Casimir bounds for Cr₁₅ as a 15-site fragment of the triangular lattice

All 15 sites are Cr³⁺ (s = 3/2). H = Σ J Sᵢ·Sⱼ over 27 bonds (model values, cm⁻¹):
J = 20 on 1–4, 1–5, 3–4, 3–8, 4–5, 4–8, 5–6, 5–9, 6–9, 8–10, 8–11, 9–12, 9–13, 10–11, 11–12, 11–14, 12–13, 12–14
J = 10 on 1–2, 2–5, 2–6, 3–7, 7–8, 7–10, 12–15, 13–15, 14–15
Bound E₀, the lowest of its 1.1×10⁹ energies, by splitting H into solvable pieces.

Bounds are rounded outwards (lower ones down, upper ones up). Gaps, the slack and its shares come from the printed numbers.

If H is a sum of pieces, E₀ is at least the sum of their lowest eigenvalues. S(A) sums the spins on the sites A, so S(A)² = Σ s(s+1) + 2Σ Sᵢ·Sⱼ. Two such spins of sizes a and b, coupled to c (written a ⊗ b → c), have S(A)·S(B) = [c(c+1) − a(a+1) − b(b+1)]/2. Images are under the 6 symmetries generated by (1 3)(2 7)(5 8)(6 10)(9 11)(13 14) and (1 6)(3 13)(4 9)(7 15)(8 12)(10 14).

Minimizing each bond, E₀ ≥ −9×10×(3/2)×(3/2 + 1) − 18×20×(3/2)×(3/2 + 1) = −1687.5. That would need S₅·S(1,2,4,6,9) = −5×3.75 = −18.75, below its minimum −12.75.

A star is a site with some of its neighbours. A linear program shares the couplings among stars:
  10 S₅·S(1,2,4,6,9) ≥ −10×(3/2)×(15/2 + 1) = −127.5; likewise S₈·S(3,4,7,10,11) and S₁₂·S(9,11,13,14,15)
  10 S₄·S(1,3,5,8) ≥ −10×(3/2)×(6 + 1) = −105; likewise S₉·S(5,6,12,13) and S₁₁·S(8,10,12,14)
  10 S₁·S(2,4,5) ≥ −10×(3/2)×(9/2 + 1) = −82.5 [6 images]
Pairs in several pieces get their full J: 2×10 = 20 on 1–4, 1–5, 4–5 (and pairs equivalent by symmetry). So E₀ ≥ −3×127.5 − 3×105 − 6×82.5 = −1192.5. No weights do better: ⟨Sᵢ·Sⱼ⟩ = −3 on 1–2; −2.625 on 1–4, 1–5, 4–5; −2.25 on 2–5 (and images) obeys all such inequalities at this energy. But it makes S(1,2,5)² = 11.25 + 2×(−3 − 2.625 − 2.25) = −4.5, below its minimum 0.75.

Adding triangles:
  10 S₂·S(1,5,6) ≥ −10×(3/2)×(9/2 + 1) = −82.5; likewise S₇·S(3,8,10) and S₁₅·S(12,13,14)
  10 S(1,4,5)² ≥ 10×(1/2)×(3/2) = 7.5; likewise S(3,4,8)², S(5,6,9)², S(8,10,11)², S(9,12,13)² and S(11,12,14)²
Subtract the squares' s(s+1) terms, 180×3.75 = 675. So E₀ ≥ −3×82.5 + 6×7.5 − 675 = −877.5. Bicliques such as S(1,5)·S(2,4) gain nothing.

S(A)², S(B)² and S(A)·S(B) commute, so mixed pieces are solvable too, bonded or not:
  5.4 S₅·S(1,2,4,6,9) + S(1,2,4,6,9)² is least at 3/2 ⊗ 7/2 → 2: 5.4×(−6.75) + 15.75 = −20.7 [3 images]
  −1.6 S(1,5)·S(3,4,8) + 0.2 S(1,5)² + 1.5 S(3,4,8)² is least at 2 ⊗ 1/2 → 5/2: −1.6×1 + 0.2×6 + 1.5×0.75 = 0.725 [6 images]
  8.6 S₄·S(1,3,5,8) + 1.6 S(1,3,5,8)² is least at 3/2 ⊗ 4 → 5/2: 8.6×(−7.5) + 1.6×20 = −32.5 [3 images]
  −2 S₄·S(2,5,6,9) + 0.75 S(2,5,6,9)² is least at 3/2 ⊗ 2 → 7/2: −2×3 + 0.75×6 = −1.5 [6 images]
  6.5 S₁·S(2,4,5) + 1.4 S(2,4,5)² is least at 3/2 ⊗ 5/2 → 1: 6.5×(−5.25) + 1.4×8.75 = −21.875 [6 images]
  −4 S₂·S(4,5,9) + 1.15 S(4,5,9)² is least at 3/2 ⊗ 5/2 → 4: −4×3.75 + 1.15×8.75 = −4.9375 [3 images]
  −2 S₁·S₆ ≥ −2×(3/2)×(3/2) = −4.5; likewise S₃·S₁₀ and S₁₃·S₁₄
  −0.3 S₂·S₄ ≥ −0.3×(3/2)×(3/2) = −0.675; likewise S₂·S₉, S₄·S₇, S₇·S₁₁, S₉·S₁₅ and S₁₁·S₁₅
  −0.3 S₄·S₉ ≥ −0.3×(3/2)×(3/2) = −0.675; likewise S₄·S₁₁ and S₉·S₁₁
Pairs in several pieces get their full J: 6.5 + 2 + 1.5 = 10 on 1–2; 3.2 − 2×1.6 = 0 on 1–3, 1–8, 5–8; 8.6 + 6.5 + 3 + 2 + 1.5 − 1.6 = 20 on 1–4; 6.5 + 5.4 + 3.2 + 3 + 1.5 + 0.4 = 20 on 1–5; 2 − 2 = 0 on 1–6, 1–9; 2.8 + 2 + 1.5 − 0.3 − 2 − 4 = 0 on 2–4; 5.4 + 2×2.8 + 2×1.5 − 4 = 10 on 2–5; 8.6 + 5.4 + 3 + 2.8 + 2.3 + 1.5 − 1.6 − 2 = 20 on 4–5; 2.3 + 2 − 0.3 − 2×2 = 0 on 4–9 (and pairs equivalent by symmetry). Subtract the squares' s(s+1) terms, 117.15×3.75 = 439.3125. So E₀ ≥ −3×20.7 + 6×0.725 − 3×32.5 − 6×1.5 − 6×21.875 − 3×4.9375 − 3×4.5 − 6×0.675 − 3×0.675 − 439.3125 = −769.2.

Any state's mean energy bounds E₀ from above. A collinear state with 2, 4, 7, 9, 11, 15 down frustrates 1–5, 3–8, 5–6, 8–10, 12–13, 12–14 and gives −12×45 − 9×22.5 + 6×45 = −472.5. In a coupled state Sᵢ acts as gᵢS(A) (projection theorem), with g = 1 at first. Joining A to B adds the energy K times the product S(A)·S(B), where K = Σ J gᵢgⱼ over the bonds between them:
  Align S(1,6) to 3: g = 1/2.
  Align S(3,10) to 3: g = 1/2.
  Align S(9,11) to 3: g = 1/2.
  Align S(13,14) to 3: g = 1/2.
  S(3,10) with S₇, 3 ⊗ 3/2 → 3/2: product (3.75 − 12 − 3.75)/2 = −6, K = 2×10×(1/2) = 10, energy −60; g scales by (12 − 6)/3.75 = 8/5 and −3/5.
  S(3,7,10) with S₈, 3/2 ⊗ 3/2 → 2: product (6 − 3.75 − 3.75)/2 = −0.75, K = 2×20×(4/5) + 10×(−3/5) = 26, energy −19.5; g scales by 1/2 and 1/2.
  S(1,6) with S₂, 3 ⊗ 3/2 → 3/2: product (3.75 − 12 − 3.75)/2 = −6, K = 2×10×(1/2) = 10, energy −60; g scales by (12 − 6)/3.75 = 8/5 and −3/5.
  S(13,14) with S₁₅, 3 ⊗ 3/2 → 3/2: product (3.75 − 12 − 3.75)/2 = −6, K = 2×10×(1/2) = 10, energy −60; g scales by (12 − 6)/3.75 = 8/5 and −3/5.
  S(1,2,6) with S₅, 3/2 ⊗ 3/2 → 2: product (6 − 3.75 − 3.75)/2 = −0.75, K = 2×20×(4/5) + 10×(−3/5) = 26, energy −19.5; g scales by 1/2 and 1/2.
  S₁₂ with S(13,14,15), 3/2 ⊗ 3/2 → 2: product (6 − 3.75 − 3.75)/2 = −0.75, K = 2×20×(4/5) + 10×(−3/5) = 26, energy −19.5; g scales by 1/2 and 1/2.
  S(1,2,5,6) with S(3,7,8,10), 2 ⊗ 2 → 4: product (20 − 6 − 6)/2 = 4, K = 0, energy 0; g scales by 1/2 and 1/2.
  S(1,2,3,5,6,7,8,10) with S₄, 4 ⊗ 3/2 → 5/2: product (8.75 − 20 − 3.75)/2 = −7.5, K = 2×20×(1/5) + 2×20×(1/4) = 18, energy −135; g scales by (20 − 7.5)/8.75 = 10/7 and −3/7.
  S(1…8,10) with S(12,13,14,15), 5/2 ⊗ 2 → 9/2: product (24.75 − 8.75 − 6)/2 = 5, K = 0, energy 0; g scales by (8.75 + 5)/24.75 = 5/9 and 4/9.
  S(1…8,10,12,13,14,15) with S(9,11), 9/2 ⊗ 3 → 3/2: product (3.75 − 24.75 − 12)/2 = −16.5, K = 2×20×(25/126)×(1/2) + 2×20×(10/63)×(1/2) + 2×20×(2/9)×(1/2) + 2×20×(8/45)×(1/2) = 106/7, energy −1749/7.
So E₀ ≤ −3×60 − 3×19.5 − 135 − 1749/7 = −8727/14, with S = 3/2.

method | certified E₀ | relative gap to −679.70
27 bonds | ≥ −1687.50 | 148%
+ 147 stars | ≥ −1192.50 | 75%
+ 12 triangles | ≥ −877.50 | 29%
+ 9 bicliques | ≥ −877.50 | 29%
39 pieces as above | ≥ −769.20 | 13%
best mixed pieces found on pairs, ≤ 6 connected sites, stars or bicliques (0.3 s) | ≥ −768.98 | 13%
SDP, ⟨O†O⟩ ≥ 0 for O linear in the spins (22 moments, <0.1 s) | ≥ −890.23 | 31%
SDP, O quadratic (996 moments, 2 s) | ≥ −706.85 | 4.0%
collinear | ≤ −472.50 | 30%
coupled | ≤ −623.35 | 8.3%
matrix-product state (80 multiplets kept, S = 1/2, 5 s) | ≤ −679.70 | 0

Uncertified ⟨Sᵢ·Sⱼ⟩, averaged over images, in the matrix-product state (coupled state in brackets): −2.54 (−3.00) on 1–2, −1.82 (−1.43) on 1–4, −0.86 (−0.60) on 1–5, −0.49 (0.45) on 2–5, −1.59 (−1.78) on 4–5. The last split's slack, −679.7 + 769.2 = 89.5, divides among its pieces by how far their means in that state (from unrounded correlations) exceed their minima:
piece | mean | minimum | share with images
−1.6 S(1,5)·S(3,4,8) + 0.2 S(1,5)² + 1.5 S(3,4,8)² | 5.8 | 0.725 | 34%
6.5 S₁·S(2,4,5) + 1.4 S(2,4,5)² | −19.0 | −21.875 | 19%
−2 S₄·S(2,5,6,9) + 0.75 S(2,5,6,9)² | 1.3 | −1.5 | 19%
5.4 S₅·S(1,2,4,6,9) + S(1,2,4,6,9)² | −17.5 | −20.7 | 11%
8.6 S₄·S(1,3,5,8) + 1.6 S(1,3,5,8)² | −30.4 | −32.5 | 7%
−4 S₂·S(4,5,9) + 1.15 S(4,5,9)² | −2.9 | −4.9375 | 7%
−2 S₁·S₆ | −3.99 | −4.5 | 2%
−0.3 S₂·S₄ | −0.54 | −0.675 | 1%
−0.3 S₄·S₉ | −0.50 | −0.675 | 1%
Rounding makes the shares total 101%.